Classical spins with compass and Kitaev terms on the Lieb lattice, with J₁, K₁ and K₂

The infinite Lieb lattice consists of the integer points (x, y) with no odd coordinate (type A) or one (type B), with metric R² = x² + y². Each site has a classical unit vector S in three dimensions, and each pair of class 1 has the energy J₁ S·S′ + K₁(n·S)(n·S′) and each pair of class 2 has the energy K₂ S_γS′_γ. For the separation (x, y) from S to S′, n is the shortest integer vector along (x, y, 0), and γ is the axis on which n vanishes.

class | R² | example | pairs per site
1 | 1 | (0,0) to (1,0), A–B | 4/3
2 | 2 | (1,0) to (0,1), B–B | 4/3

Bound the ground-state energy per site, E₀, for (J₁, K₁, K₂) = (5, 5, 3), (−6, −5, 3), (3, −1, 3) and (−1, 1, −1).

Decimal bounds are rounded outwards (lower ones down, upper ones up). Gaps come from the printed bounds.

The Luttinger–Tisza method relaxes |S| = 1 on every site to ⟨|S|²⟩ = 1 on average. The energy is then a quadratic form in Fourier modes, so E₀ ≥ min λ(k), where λ is the lowest eigenvalue of Λ = ½ Σ M e^(ik·r), summed over the separations r from one sublattice to another, with M the matrix of a bond S·MS′. Here k·r = ux + vy, and the sublattices are those of (0,0), (0,1) and (1,0). The nonzero upper entries are
Λ(1x,2x) = Λ(1z,2z) = J₁ cos v
Λ(1x,3x) = J₁ cos u + K₁ cos u
Λ(1y,2y) = J₁ cos v + K₁ cos v
Λ(1y,3y) = Λ(1z,3z) = J₁ cos u
Λ(2z,3z) = 2K₂ cos u cos v

Symmetric points of the zone, with some exact eigenvalues, are:
k₁ = (0°, 0°): −2K₂, and eight more
k₂ = (90°, 0°): −J₁ − K₁, −J₁ (×2), 0 (×3), J₁ (×2), J₁ + K₁
k₃ = (90°, 90°): 0 (×9)

For (5, 5, 3), the largest singular value of M is 10 in class 1 and 3 in class 2, so term by term E₀ ≥ −(4/3)·10 − (4/3)·3 = −52/3.
In floating point, λ = −11.1803, −10, 0 at the symmetric points. The least found is −11.1803, at k₁. A grid of N steps along each reciprocal period misses at most B(2π/N)²/8, where B sums bounds on Λ's second derivatives in those phases. With B = 11/2, the grids N = 8, 64, 8192 (refined only where needed, in interval arithmetic) each have the least λ = −11.1803, and so prove E₀ ≥ −11.61, −11.1870, −11.1804.
Lyons and Kaplan fix ⟨|S|²⟩ on each type of site, so a shift of Λ’s diagonal that sums to zero costs unit spins nothing. Adding 58/11 on A and −29/11 on B lifts the least λ to −10.5409, at k₁. With B = 11/2, the grid N = 8192 has the least λ = −10.5409, and so proves E₀ ≥ −10.5410.
Coplanar spins with periods (2,0), (0,2), pointing along [1,1,0] at (0,0); [−1789,−894,0] at (1,0); [−894,−1789,0] at (0,1), have energies per site, coupling by coupling, of (−6.3241, −4.2168, 0) and E ≤ −10.5409. So −10.5410 ≤ E₀ ≤ −10.5409. Relative to the size of the upper bound, the gaps were 64% (terms), 6.1% (Luttinger–Tisza) and 0.00095% (Lyons–Kaplan, all from the grid and rounding).

For (−6, −5, 3), the largest singular value of M is 11 in class 1 and 3 in class 2, so term by term E₀ ≥ −(4/3)·11 − (4/3)·3 = −56/3.
Here λ = −12.5300, −11, 0 at the symmetric points. The least found is −12.5300, at k₁. With B = 6, the grids N = 8, 64, 8192 each have the least λ = −12.52996, and so prove E₀ ≥ −13.00, −12.5372, −12.5300.
Adding 59/10 on A and −59/20 on B lifts the least λ to −11.8134, at k₁. With B = 6, the grid N = 8192 has the least λ = −11.81336, and so proves E₀ ≥ −11.8134.
Coplanar spins with periods (2,0), (0,2), pointing along [1,−1,0] at (0,0); [878,−479,0] at (1,0); [479,−878,0] at (0,1), have energies (−7.67510, −4.13826, 0) and E ≤ −11.8133. So −11.8134 ≤ E₀ ≤ −11.8133. The gaps were 58% (terms), 6.1% (Luttinger–Tisza) and 0.00085% (Lyons–Kaplan, all from the grid and rounding).

For (3, −1, 3), the largest singular value of M is 3 in class 1 and 3 in class 2, so term by term E₀ ≥ −(4/3)·3 − (4/3)·3 = −8.
Here λ = −6, −3, 0 at the symmetric points. The least found is −6, at k₁. With B = 9/2, the grids N = 8, 64, 8192 each have the least λ = −6, and so prove E₀ ≥ −6.35, −6.0055, −6.0001. The eigenvector at (0°, 0°) would need |S|² = (0, 3/2, 3/2) on the sublattices.
Adding −23/9 on A and 23/18 on B lifts the least λ to −4.7222, at k₁. With B = 9/2, the grid N = 8192 has the least λ = −4.7222, and so proves E₀ ≥ −4.7223, in 0.1 s.
Coplanar spins with periods (2,0), (0,2), pointing along [−1,1,0] at (0,0); [471,−707,−1810] at (1,0); [707,−471,1810] at (0,1), have energies (−1.6664, 0.2221, −3.2779) and E ≤ −4.7222. So −4.7223 ≤ E₀ ≤ −4.7222. The gaps were 69% (terms), 27% (Luttinger–Tisza) and 0.0021% (Lyons–Kaplan, all from the grid and rounding).

For (−1, 1, −1), the largest singular value of M is 1 in class 1 and 1 in class 2, so term by term E₀ ≥ −(4/3)·1 − (4/3)·1 = −8/3.
Here λ = −2.7321, −1, 0 at the symmetric points. The least found is −2.7321, at k₁. That is weaker than the bound so far. The eigenvector at (0°, 0°) would need |S|² = (0.634, 1.183, 1.183) on the sublattices.
Adding −2/3 on A and 1/3 on B lifts the least λ to −8/3, at k₁.
Parallel spins along (0,0,−1) have energies (−4/3, 0, −4/3) and E = −8/3. So E₀ = −8/3.